The Neumann gap of a polyomino of 20 squares

· · · · A · · ·
· · · · B C · ·
· · · · · D · ·
E · · F · G H ·
I J K L M N O P
· · · Q · · R ·
· · · S · · · ·
· · · T · · · ·

With ∂ψ/∂n = 0 on the boundary of these 20 unit squares, the continuum −∇² has λ₁ = 0. Bound λ₂. How good are the upper bounds from its area and moments?

Bounds are rounded outwards (lower ones down, upper ones up). Widths and ratios come from the printed bounds.

Let m be the mean of ψ on a square. Over adjacent pairs, Σ(m − m′)² ≤ ∫|∇ψ|², and the variance within the squares is at most ∫|∇ψ|²/π². Adding the variances between and within them gives 1/λ₂ ≤ 1/a + 1/π², where a is the gap of the squares' graph Laplacian.

Dropping HO leaves a tree. Join every pair of squares by its path. By Cauchy–Schwarz, 20/a is at most the largest total length of the paths through one link.

link | smaller side | sizes | each side's summed distances to it | total length
MN | EFIJKLMQST | 10, 10 | 26, 22 | 10×10 + 10×26 + 10×22 = 580
LM | EFIJKLQST | 9, 11 | 17, 32 | 9×11 + 11×17 + 9×32 = 574
GN | ABCDGH | 6, 14 | 11, 41 | 6×14 + 14×11 + 6×41 = 484
DG | ABCD | 4, 16 | 6, 56 | 4×16 + 16×6 + 4×56 = 384
KL | EIJK | 4, 16 | 6, 50 | 4×16 + 16×6 + 4×50 = 360
CD | ABC | 3, 17 | 3, 72 | 3×17 + 17×3 + 3×72 = 318
JK | EIJ | 3, 17 | 3, 66 | 3×17 + 17×3 + 3×66 = 300
LQ | QST | 3, 17 | 3, 54 | 3×17 + 17×3 + 3×54 = 264
NO | OPR | 3, 17 | 2, 53 | 3×17 + 17×2 + 3×53 = 244
BC | AB | 2, 18 | 1, 89 | 2×18 + 18×1 + 2×89 = 232
IJ | EI | 2, 18 | 1, 83 | 2×18 + 18×1 + 2×83 = 220
QS | ST | 2, 18 | 1, 71 | 2×18 + 18×1 + 2×71 = 196
AB | A | 1, 19 | 0, 107 | 19 + 107 = 126
EI | E | 1, 19 | 0, 101 | 19 + 101 = 120
ST | T | 1, 19 | 0, 89 | 19 + 89 = 108
OP | P | 1, 19 | 0, 71 | 19 + 71 = 90
OR | R | 1, 19 | 0, 71 | 19 + 71 = 90
GH | H | 1, 19 | 0, 65 | 19 + 65 = 84
FL | F | 1, 19 | 0, 59 | 19 + 59 = 78

So a ≥ 1/29 and λ₂ ≥ 0.0343. The full Laplacian has the diagonal (1, 2, 2, 2, 1, 1, 3, 2, 2, 2, 2, 4, 2, 3, 4, 1, 2, 1, 2, 1). With 0.0589 taken off it, the pivots are 0.941, 0.879, 0.803, 0.695, 0.941, 0.941, 1.50, 1.28, 0.879, 0.803, 0.695, 1.44, 1.25, 1.13, 1.10, 0.035, −13.1, 2.02, 1.06, 6.4×10⁻⁵. Only Q's is negative, so a > 0.0589 and λ₂ ≥ 0.0585. From above, try a bilinear ψ with these corner values:

  ·   ·   ·   · −23 −23   ·   ·   ·
  ·   ·   ·   · −22 −22 −20   ·   ·
  ·   ·   ·   · −22 −19 −18   ·   ·
 24  24   ·   9  10 −14 −13 −11   ·
 24  22  18  12   7  −5 −10 −11 −12
 23  22  18  12   7  −2  −9 −11 −12
  ·   ·   ·  12  13   · −11 −10   ·
  ·   ·   ·  14  14   ·   ·   ·   ·
  ·   ·   ·  14  14   ·   ·   ·   ·

Summed from A to T, ∫|∇ψ|² = (6 + 36 + 52 + 156 + 16 + 60 + 276 + 24 + 16 + 96 + 216 + 150 + 684 + 244 + 16 + 6 + 114 + 12 + 16 + 0)/6 = 366, ∫ψ² = (18228 + 16272 + 14068 + 9294 + 19888 + 3270 + 4098 + 4566 + 18640 + 14448 + 8208 + 3324 + 450 + 1642 + 3790 + 4764 + 4404 + 3786 + 6328 + 7056)/36 = 13877/3 and ∫ψ = 1/2. Without its mean, ψ gives λ₂ ≤ 0.0792. On triangles of diameter h, Crouzeix–Raviart elements with Liu's correction, and conforming linear ones, give these lower and upper bounds:

h | edges | lower | upper | width/upper | time
1 | 140 | 0.0625 | 0.0798 | 22% | 10 ms
1/2 | 520 | 0.0672 | 0.0742 | 9.4% | 20 ms
1/4 | 2000 | 0.0691 | 0.0720 | 4.0% | 50 ms
1/8 | 7840 | 0.0700 | 0.0712 | 1.7% | 0.4 s (also bounding λ₃ to λ₆)

From the picture's lower left corner, the centroid is (17/4, 79/20), the variances of x and y are 181/48 and 3277/1200, and their covariance is 37/80. So 3x + y, less its mean, gives λ₂ ≤ 0.254, which is 3.6 times the table's 0.0712. The disc of equal area (Szegő–Weinberger) gives 1.8412²π/20 ≤ 0.533, or 7.5 times.